How low can the lattice energy of rigid-ion MgZnF₄ be, over all crystal structures?

Ions are modelled as classical hard spheres with central point charges: Mg²⁺ of radius 0.7 Å, Zn²⁺ of radius 0.6 Å and F⁻ of radius 1.35 Å. Two ions that don't overlap have the energy Z_i Z_j/r, with r in Å, so the unit is e²/(4πε₀ Å), about 14.4 eV. The radii only define a model, which needn't reproduce a real compound. Bound E₀, the infimum of the Ewald energy per formula unit over all periodic arrangements with the composition MgZnF₄, at any density and with any cell.

Bounds are rounded outwards (lower ones down, upper ones up), and the separate crystals' energies up. Gaps come from the printed bounds, as does the final percentage saved, which is rounded up.

Onsager spreads each charge over its ion's surface. By Newton's theorem no pair energy changes, and the total with the self-energies Z²/(2R) is a nonnegative field energy. So E₀ ≥ −(4/0.7 + 4/0.6 + 4/1.35)/2 ≈ −(5.7143 + 6.6667 + 2.963)/2 ≥ −7.68. Shells of like sign may overlap, since that only lowers their repulsion. So the cations' shells can grow by δ if the anions' shrink by δ. The best δ solves 4/(0.7 + δ)² + 4/(0.6 + δ)² = 4/(1.35 − δ)², and δ = 0.52 gives E₀ ≥ −(4/1.22 + 4/1.12 + 4/0.83)/2 ≈ −(3.2787 + 3.5714 + 4.8193)/2 ≥ −5.84.

The contact distances are Mg–Mg 1.4, Mg–Zn 1.3, Mg–F 2.05, Zn–Zn 1.2, Zn–F 1.95, F–F 2.7, and the radius ratios are 0.52 and 0.44. Each structure type (or its antitype) below has its free parameters tuned within a range and is shrunk until ions touch. Only the nearest shells are listed.
type | F around Mg | F around Zn | touching, to 0.5% | volume (Å³) | E, at most
zircon (c/a = 1.05) | 4 at 2.05, 4 at 2.61 | 4 at 1.95, 8 at 3.70 | Mg–F, Zn–F, F–F | 82.7 | −4.509
TlAlF₄ (c/a = 1.69) | 8 at 3.08, 8 at 3.84 | 6 at 1.95, 16 at 4.36–4.37 | Zn–F, F–F | 101 | −4.059
The first is I4₁/amd (origin choice 1) with a = 6.805 and c/a = 1.05, Mg at (0, 0, 0), Zn at (0, 0, 1/2), F at (0, 0.205, 0.309). Separate crystals, MgF₂ (rutile type, −2.337) + ZnF₂ (rutile type, −2.444), give −4.781, which is lower.
The zircon type lies 1.331 above the better smearing bound. No shells overlap in it, so all of that is field energy.

More generally, replace each pair energy by a smooth h_ij(r) that is no larger beyond contact. If the matrix of Fourier transforms ĥ_ij(k) is positive semidefinite, the sum of h over all pairs and self-pairs is a sum of squares over k, so E₀ ≥ −[h_MgMg(0) + h_ZnZn(0) + 4h_FF(0)]/2. A semidefinite program takes h_ij as a Gaussian-smoothed pair energy plus a polynomial in r² times a Gaussian, and interval arithmetic verifies it. Its dual is the relaxed optimum, a set of neighbour shells (uncertified, and counted only above 0.02 neighbours) that no crystal need have. Gaps are relative to the best lattice energy found.
method | F touching Mg | F touching Zn | h_MgMg(0), h_ZnZn(0), h_FF(0) | lower bound | gap | seconds (per Gaussian width)
ionic radii | – | – | 5.714, 6.667, 0.741 | −7.68 | 61% | –
shifted radii | – | – | 3.279, 3.571, 1.205 | −5.84 | 22% | –
degree 3 | 7.26 | 7.9 | 2.514, 2.688, 1.247 | −5.095 | 6.6% | 1.6
degree 7 | 6.77 | 7.04 | 2.474, 2.641, 1.201 | −4.960 | 3.7% | 2.4
degree 15 | 6.75 | 6.89 | 2.4833, 2.6495, 1.1904 | −4.948 | 3.5% | 4.2
degree 23 | 6.75 | 6.88 | 2.484, 2.650, 1.190 | −4.947 | 3.5% | 6.6
So −4.947 ≤ E₀ ≤ −4.781.

nearest shells | relaxed optimum | zircon type
Mg around Mg | 11.4 at 3.54, 0.16 at 4.29 | 4 at 3.84, 8 at 5.99
Zn around Mg | 1.6 at 3.44, 4.19 at 5.54 | 2 at 3.57, 4 at 3.84
F around Mg | 6.75 at 2.05, 15.1 at 3.69 | 4 at 2.05, 4 at 2.61
Zn around Zn | 11.1 at 3.35, 1.09 at 4.05 | 4 at 3.84, 8 at 5.99
F around Zn | 6.88 at 1.95, 16.9 at 3.59 | 4 at 1.95, 8 at 3.70
F around F | 12.1 at 2.70, 11.6 at 4.05 | 1 at 2.70, 1 at 2.79
Without the hard cores between like charges, the bound falls to −5.223, and the optimum has F–F pairs at 2.20.

So forming MgZnF₄ from the separate crystals above can save at most 3.5% of their lattice energy.